A moment hierarchy for spins 1/2 on a 20-site fragment of the kagome lattice

All 20 sites have spin s = 1/2. H = Σ J Sᵢ·Sⱼ over 30 bonds:
J = 1 on the path 4–5–…–9, the path 12–13–…–17, 1–4, 1–5, 2–6, 2–7, 3–8, 3–9, 5–10, 6–10, 7–11, 8–11, 10–13, 10–14, 11–15, 11–16, 12–18, 13–18, 14–19, 15–19, 16–20, 17–20
It has 1,048,576 states and 64 site symmetries. Enclose its ground-state energy E₀.

Bounds are rounded outwards (lower ones down, upper ones up). Gaps and percentages come from the printed bounds.

Luttinger–Tisza. As a matrix, J + diag(μ) ⪰ 0 for μ = 1 on {1,2,3,4,9,12,17,18,19,20} and 2 on {5,6,7,8,10,11,13,14,15,16}. Then H + ½Σ μSᵢ² is a sum of squares, and E₀ ≥ −½Σ μ s(s+1) = −½(10×1×0.75 + 10×2×0.75) ≥ −11.2500. With s² instead, unentangled states have ⟨H⟩ ≥ −3.7500.

Or split H into solvable pieces and their symmetry images, and add up the minima. S(A) sums the spins on the sites A:
  0.5 S(1,4,5)² ≥ 0.5×(1/2)×(3/2) = 0.375; likewise S(3,8,9)², S(12,13,18)² and S(16,17,20)²
  0.5 S(2,6,7)² ≥ 0.5×(1/2)×(3/2) = 0.375; likewise S(14,15,19)²
  0.5 S(5,6,10)² ≥ 0.5×(1/2)×(3/2) = 0.375; likewise S(7,8,11)², S(10,13,14)² and S(11,15,16)²
Subtract the squares' s(s+1) terms, 15×0.75 = 11.25. So E₀ ≥ 4×0.375 + 2×0.375 + 4×0.375 − 11.25 = −7.5. Luttinger–Tisza's optimum would make 0.5 S(2,6,7)² ≈ 0.00, below its minimum.

Singlets on 1–4, 2–6, 3–9, 5–10, 7–8, 11–16, 12–18, 13–14, 15–19, 17–20 give E₀ ≤ −10×0.75 = −7.5. That meets the pieces' bound, so E₀ = −7.5 exactly, which tests the numerical ladder.

Matrix-product states of spin 0 keeping 4 multiplets (0.6 s) certify E₀ ≤ −7.49999. From below, minimize ⟨H⟩ over moments that obey ⟨O†O⟩ ≥ 0 for O in a growing span of operators, and two commutator conditions that any ground state meets. Quadratics are Sᵢ·Sⱼ, Sᵢ×Sⱼ and the symmetric traceless tensors SᵢᵃSⱼᵇ. Gaps are relative to the best trial energy, −7.5000:
  the identity and the 20 spins, which is Luttinger–Tisza with the best μ (37 moments, <0.1 s): E₀ ≥ −11.2500, gap 50%
  + quadratics on the 30 bonds (241 moments, 0.1 s): E₀ ≥ −7.50001, gap <0.001%
  + quadratics on 70 pairs within distance 2 (815 moments, 1 s): no gain at this precision
  + quadratics on all 190 pairs (1674 moments, 6 s): no gain at this precision
  + ⟨[H, Sᵢ·Sⱼ×Sₖ]⟩ = 0 (1674 moments, 5 s): no gain at this precision
  + ⟨[O†, [H, O]]⟩ ≥ 0 (1674 moments, 23 s): no gain at this precision
  + Sᵢ(Sⱼ·Sₖ) and Sᵢ·Sⱼ×Sₖ on connected sites (3301 moments, 34 s): no gain at this precision
Per site, the exact energy is −0.375.

The quadratics gain 3.74999 in reaching −7.50001. That bound barely changes without Sᵢ·Sⱼ, barely changes without Sᵢ×Sⱼ and barely changes without the tensors.

Uncertified mean ⟨Sᵢ·Sⱼ⟩ in the last relaxation (trial state in brackets), for 54 of the 190 pairs:
  distance 1: −0.750 (−0.750) on 4 pairs like 1–4, 0.000 (0.000) on 8 pairs like 1–5, −0.370 (−0.375) on 4 pairs like 2–6, −0.370 (−0.375) on 4 pairs like 5–6, −0.370 (−0.375) on 4 pairs like 5–10, −0.010 (0.000) on 2 pairs like 6–7, −0.010 (0.000) on 4 pairs like 6–10
  distance 2: 0.000 (0.000) on 8 pairs like 1–6
  distance 3: 0.000 (0.000) on 8 pairs like 1–2
  distance 4: 0.000 (0.000) on 8 pairs like 1–8

With ⟨H⟩ at most the trial energy, quadratics and commutators certify that in any ground state ⟨Sᵢ·Sⱼ⟩, averaged over the 8 pairs like 1–5, is in [−0.001, 0.001], which leaves its sign open. Likewise S(S+1) ≤ 0.1, so the total spin is 0.